Is there a gap in a four-state chain with the moves 01 ↔ 10, 12 ↔ 30, 22 ↔ 31 and 23 ↔ 32?

Each site of an infinite chain has the states |0⟩, |1⟩, |2⟩, |3⟩, and H = Σhᵢ, where hᵢ acts on 2 consecutive sites as P₁ + P₂ + P₃ + P₄ + P₅, with orthogonal projectors on
P₁: 2|01⟩ − 3|10⟩
P₂: 2|12⟩ + 3|30⟩
P₃: |22⟩ − |31⟩
P₄: |23⟩ − |32⟩
P₅: |02⟩
Bound Δ, the infimum of the positive spectrum over all finite defects and domain walls between zero-energy states.

All bounds are rounded outwards (lower ones down, upper ones up).

The moves conserve the count N(1) + 2N(2) + 3N(3). Up to period 3, the repeating patterns on which no term acts are 0, 1 and 3.

On 3 sites, h₁+h₂ splits the strings on which it acts into connected classes. Those with the lowest nonzero levels are:
012 030 102: [[8,6,−6], [6,9,0], [−6,0,22]]/13, characteristic polynomial (x − 1)(169x² − 338x + 36), eigenvalues (13 − √133)/13, 1, (13 + √133)/13
022 031 (and 1 more with this spectrum): [[3,−1], [−1,1]]/2, characteristic polynomial 2x² − 4x + 1, eigenvalues (2 − √2)/2, (2 + √2)/2
121 220 301 310: [[8,0,12,0], [0,13,0,−13], [12,0,26,−12], [0,−13,−12,31]]/26, characteristic polynomial x(x − 1)(338x² − 676x + 149), eigenvalues 0, (26 − 3√42)/26, 1, (26 + 3√42)/26
122 131 302: [[21,−13,12], [−13,13,0], [12,0,44]]/26, characteristic polynomial (x − 1)(13x² − 26x + 2), eigenvalues (13 − √143)/13, 1, (13 + √143)/13
222 231 312 321 330: [[26,−13,−13,0,0], [−13,26,0,−13,0], [−13,0,21,0,12], [0,−13,0,13,0], [0,0,12,0,18]]/26, characteristic polynomial x(26x⁴ − 104x³ + 139x² − 70x + 10), eigenvalues 0, 0.233, 0.744, 1.26, 1.77
223 232 313 322 331: [[2,−1,−1,0,0], [−1,2,0,−1,0], [−1,0,1,0,0], [0,−1,0,2,−1], [0,0,0,−1,1]]/2, characteristic polynomial x(4x² − 6x + 1)(4x² − 10x + 5), eigenvalues 0, (3 − √5)/4, (5 − √5)/4, (3 + √5)/4, (5 + √5)/4

Lower bounds. Let εₘ be the least nonzero level of m consecutive terms with open ends. Terms more than 1 apart commute, so their products are ≥ 0, and ‖h‖ ≤ 1. Squaring the block and adding its translates, as Knabe did, then gives Δ ≥ (mεₘ − 1)/(m − 1), which no length below makes positive. A semidefinite program also looks for a γ for which H² − γH splits into positive m-term pieces and positive distant products, so Δ ≥ γ.
m | largest matrix | εₘ ≥ | in the class of | unknowns in the program | γ | seconds
2 | 5 | 0.0801 | 122 | 5 | fails (≈ −0.62) | 0.02
3 | 14 | 0.0128 | 1121 | 68 | fails (≈ −0.21) | 0.09
4 | 41 | 0.00140 | 22121 | – | not run | 0.2
5 | 133 | 0.000113 | 212111 | – | not run | 0.3

Upper bounds. H maps a finite defect in such patterns only to other shapes and positions of it, and any positive level among these is at least Δ (z is the Bloch phase per step, tried at ±1). A search of hundreds of defects for low levels gave these examples:
- …000 3 111… and …000 22 111… form a closed class, which stays in place. On it 2H = [[1,−1], [−1,3]]. Here the lowest level is (2 − √2)/2 ≤ 0.2929.
- …000 1 000… only hops, in steps of 1. On it 13H = 13 − 6z − 6z⁻¹. At z = 1 this is 1/13.
- …333 2 333… only hops, in steps of 1. On it 2H = 2 − z − z⁻¹. Its rank is 0 at z = 1 but 1 at z = −1. So a band rises continuously from zero, as about 0.50 times the squared change in wave number.

Hence Δ = 0, and no block of any length could give a positive bound.